The ground-state spin of Mn₇ as a three-bladed propeller of triangles

Site 1 is Mn⁴⁺ (s = 3/2); sites 2…7 are Mn³⁺ (s = 2). H = Σ J Sᵢ·Sⱼ over 9 bonds (model values, cm⁻¹):
J = 30 on 1–2, 1–3, 1–4, 1–5, 1–6, 1–7
J = 6 on 2–3, 4–5, 6–7
Without diagonalizing, which total spin from 1/2 to 27/2 has the least energy E(S)? M is the total Sᶻ.

Bounds are rounded outwards (lower ones down, upper ones up). Differences and the percentage come from the printed bounds.

Lieb–Mattis fails on the loop 1–2–3–1, with its 3 antiferromagnetic bonds. A best collinear state turns 2…7 down and frustrates 2–3, 4–5, 6–7, for an energy −612 + 2×72 = −468 and |M| = 21/2.

S(A) sums the spins on the sites A, and a ⊗ b → c gives the sizes of two spins and of their sum. In a coupled state Sᵢ acts as gᵢS(A) (projection theorem), with g = 1 at first. Joining A to B adds the energy K times the product S(A)·S(B), where K = Σ J gᵢgⱼ over the bonds between them:
  Align S(2…7) to 12: g = 1/6, inner bonds 3×6×4 = 72.
  S₁ with S(2…7), 3/2 ⊗ 12 → 21/2: product (120.75 − 3.75 − 156)/2 = −19.5, K = 6×30×(1/6) = 30, energy −585.
So min E ≤ 72 − 585 = −513, with S = 21/2. DMRG finds nothing lower, which leaves E(21/2) ≤ −513. Any sector with a lower bound above that is out.

Split H − 345.5M into solvable pieces and their symmetry images, whose minima add up to a lower bound. M′ is a piece's own M:
  6 S₂·S₃ − 24M′ is least at 2 ⊗ 2 → 3: 6×0 − 24×3 = −72; likewise S₄·S₅ and S₆·S₇
  2.5 S₁·S(2…6) − 24M′ is least at 3/2 ⊗ 10 → 19/2: 2.5×(−7) − 24×(19/2) = −245.5 [6 images]
  17.5 S₁·S(2…7) − 201.5M′ is least at 3/2 ⊗ 12 → 23/2: 17.5×(−8) − 201.5×(23/2) = −2457.25
Bonds in several pieces get their full J: 17.5 + 5×2.5 = 30 on 1–2 (and bonds equivalent by symmetry). The pieces' fields total 201.5 + 6×24 = 345.5 on every site. The sum is −3×72 − 6×245.5 − 2457.25 = −4146.25, so at M = S, E(S) ≥ −4146.25 + 345.5S. That reaches −513 at S ≈ 10.52, and excludes S ≥ 23/2.

A moment bound minimizes ⟨H⟩ requiring only ⟨O†O⟩ ≥ 0 for spin polynomials O of a given degree (at degree 3, scalars and vectors on connected sites), and that S² acts as S(S+1) in the moments used. Optimality adds two facts about a sector's lowest state: ⟨[H, Sᵢ·Sⱼ×Sₖ]⟩ = 0, and ⟨[O, [H, O]]⟩ ≥ 0 for O = Σ c Sᵢ·Sⱼ. Certified bounds on E(S) (costs are for S = 21/2), with a dash where one wasn't run:
S | multiplets | degree 1 (3 moments, <0.1 s) ≥ | degree 2 (20, <0.1 s) ≥ | + optimality (20, <0.1 s) ≥ | + degree 3 (52, 0.2 s) ≥ | trial ≤
1/2 | 440 | −262.96 | – | – | – | –
3/2 | 800 | −318.01 | – | – | – | –
5/2 | 1020 | −368.40 | – | – | – | –
7/2 | 1080 | −416.19 | – | – | – | –
9/2 | 1000 | −461.75 | – | – | – | –
11/2 | 825 | −505.20 | −398.16 | – | – | –
13/2 | 610 | −546.59 | −425.12 | – | – | –
15/2 | 405 | −585.93 | −450.08 | – | – | –
17/2 | 240 | −623.25 | −473.05 | – | – | –
19/2 | 125 | −658.54 | −494.03 | −494.03 | −494.01 | −491.99
21/2 | 56 | −691.83 | −513.01 | −513.01 | −513.01 | −513.00
23/2 | 21 | −723.10 | −168.01 | −168.01 | −168.01 | −167.99
The spins not listed are already excluded.

Degree 1 removes S = 1/2 to 11/2; degree 2 removes S = 13/2 to 19/2. E(21/2) is enclosed to 0.01 cm⁻¹ (0.0019% of 513). So the ground state has S = 21/2, as the collinear state suggests. The lowest level of another spin lies between −494.01 + 513 = 18.99 and −491.99 + 513.01 = 21.02 cm⁻¹ higher.

Uncertified mean ⟨Sᶻᵢ⟩ at M = S = 21/2 in the last relaxation (trial state in brackets): −1.37 (−1.37) on {1}, 1.98 (1.98) on {2…7}. Over all sites they add up to M, apart from rounding.